Chiral Rabi model with a Stark term and a Kerr term: bounds on ⟨a†a⟩

A doublet (σz = ±1, σ₊ = σ₋† = |↑⟩⟨↓|) couples to untruncated oscillators a and b. In units of a's quantum,
H = a†a + 1.25b†b + 0.5σz a†a + 0.1a†²a² + (aσ₊ + a†σ₋) + (b†σ₊ + bσ₋).
Enclose ⟨a†a⟩ in the lowest of the states that H connects to |0,0,↓⟩ (no quanta in a, none in b).

Bounds are rounded outwards (lower ones down, upper ones up), and pivots are rounded down. Widths come from the printed numbers.

aσ₊ annihilates |0,0,↓⟩, and b†σ₊ and a†σ₋ alternately generate |0,0,↓⟩, |0,1,↑⟩, |1,1,↓⟩, |1,2,↑⟩, |2,2,↓⟩, …. In this chain d(n) = ⟨n|H|n⟩ and β(n) = ⟨n−1|H|n⟩², counting sites from 0.
|j,j,↓⟩: d(2j) = j + 1.25j − 0.5j + 0.1j(j−1) = 0.1j² + 1.65j, β(2j) = j.
|j,j+1,↑⟩: d(2j+1) = j + 1.25(j+1) + 0.5j + 0.1j(j−1) = 0.1j² + 2.65j + 1.25, β(2j+1) = j+1.
Thus d = 0, 1.25, 1.75, 4, 3.7, 6.95, 5.85, 10.1, … and β = 0, 1, 1, 2, 2, 3, 3, 4, ….

The lowest state is a trial state for H + εa†a, whose lowest level therefore obeys E(ε) ≤ E(0) + ε⟨a†a⟩. So E(0) is needed from above, and E(±ε) from below. The state ψ = (100, −70, 35, −12, 4, −1) has Σψ² = 16286 and Σdψ² = 6125 + 2143.75 + 576 + 59.2 + 6.95 = 8910.9, and the links subtract 2(7000√1 + 2450√1 + 420√2 + 48√2 + 4√3) ≥ 20237.5, so ⟨H⟩ ≤ (8910.9 − 20237.5)/16286 ≤ −0.6954. Its own value of a†a, (1225 + 144 + 32 + 2)/16286 ≈ 0.0861, is no bound.

For ε = 0.05, d(2j) = 0.1j² + 1.7j and d(2j+1) = 0.1j² + 2.7j + 1.25. For any weight q > 0, a link can lower the energy by at most qψ(n)² + (β/q)ψ(n−1)², by a completed square. So H ≥ diag R, with R(n) = d(n) − q(n) − β(n+1)/q(n+1) and q(0) = 0. The weights q(2j) = 1.6j and q(2j+1) = 1.6(j+1) give
R(2j) = 0.1j² + 1.7j − 1.6j − 0.625 = 0.1j² + 0.1j − 0.625,
R(2j+1) = 0.1j² + 2.7j + 1.25 − 1.6(j+1) − 0.625 = 0.1j² + 1.1j − 0.975.
Beyond site 5, R(n) ≥ R(6) = 0.575 ≥ x = −0.6915, so there the pivots of H − x, eliminated inwards by p(n) = d(n) − x − β(n+1)/p(n+1), are at least q(n). From q(6) = 4.8, rounding down:
p(5): 7.7415 − 3/4.8 → 7.1165
p(4): 4.4915 − 3/7.1165 → 4.0699
p(3): 4.7415 − 2/4.0699 → 4.25
p(2): 2.4915 − 2/4.25 → 2.0209
p(1): 1.9415 − 1/2.0209 → 1.4466
p(0): 0.6915 − 1/1.4466 → 0.0002
All are positive, so E(0.05) ≥ −0.6915.

For ε = −0.05, d(2j) = 0.1j² + 1.6j and d(2j+1) = 0.1j² + 2.6j + 1.25. The same q gives R(2j) = 0.1j² − 0.625 and R(2j+1) = 0.1j² + j − 0.975. Beyond site 5, R(n) ≥ R(6) = 0.275 ≥ x = −0.7003, and from q(6) = 4.8:
p(5): 7.5503 − 3/4.8 → 6.9253
p(4): 4.3003 − 3/6.9253 → 3.8671
p(3): 4.6503 − 2/3.8671 → 4.1331
p(2): 2.4003 − 2/4.1331 → 1.9164
p(1): 1.9503 − 1/1.9164 → 1.4284
p(0): 0.7003 − 1/1.4284 → 0.0002
So E(−0.05) ≥ −0.7003.

Hence ⟨a†a⟩ ≥ (−0.6915 + 0.6954)/0.05 = 0.078 and ⟨a†a⟩ ≤ (−0.6954 + 0.7003)/0.05 = 0.098. With more digits in the energies, and ⟨a†a⟩ ≈ 0.0879 as the scale:
last site kept | ε | lower | upper | width/⟨a†a⟩
2 | ±0.1 | −0.34 | 0.52 | 9.8
2 | ±0.01 | −4.13 | 4.31 | 96
2 | ±0.001 | −42.1 | 42.3 | 960
5 | ±0.1 | 0.082 | 0.095 | 0.15
5 | ±0.01 | 0.0835 | 0.0924 | 0.10
5 | ±0.001 | 0.049 | 0.127 | 0.89
9 | ±0.1 | 0.082 | 0.094 | 0.14
9 | ±0.01 | 0.0874 | 0.0885 | 0.013
9 | ±0.001 | 0.08788 | 0.08800 | 0.0014

The curvature −E″(0) ≈ 0.11 adds about 0.11|ε| to the width at small ε, while errors in the energies are divided by |ε|. From the row with last site 9 and ε = ±0.001, 0.08788 ≤ ⟨a†a⟩ ≤ 0.08800.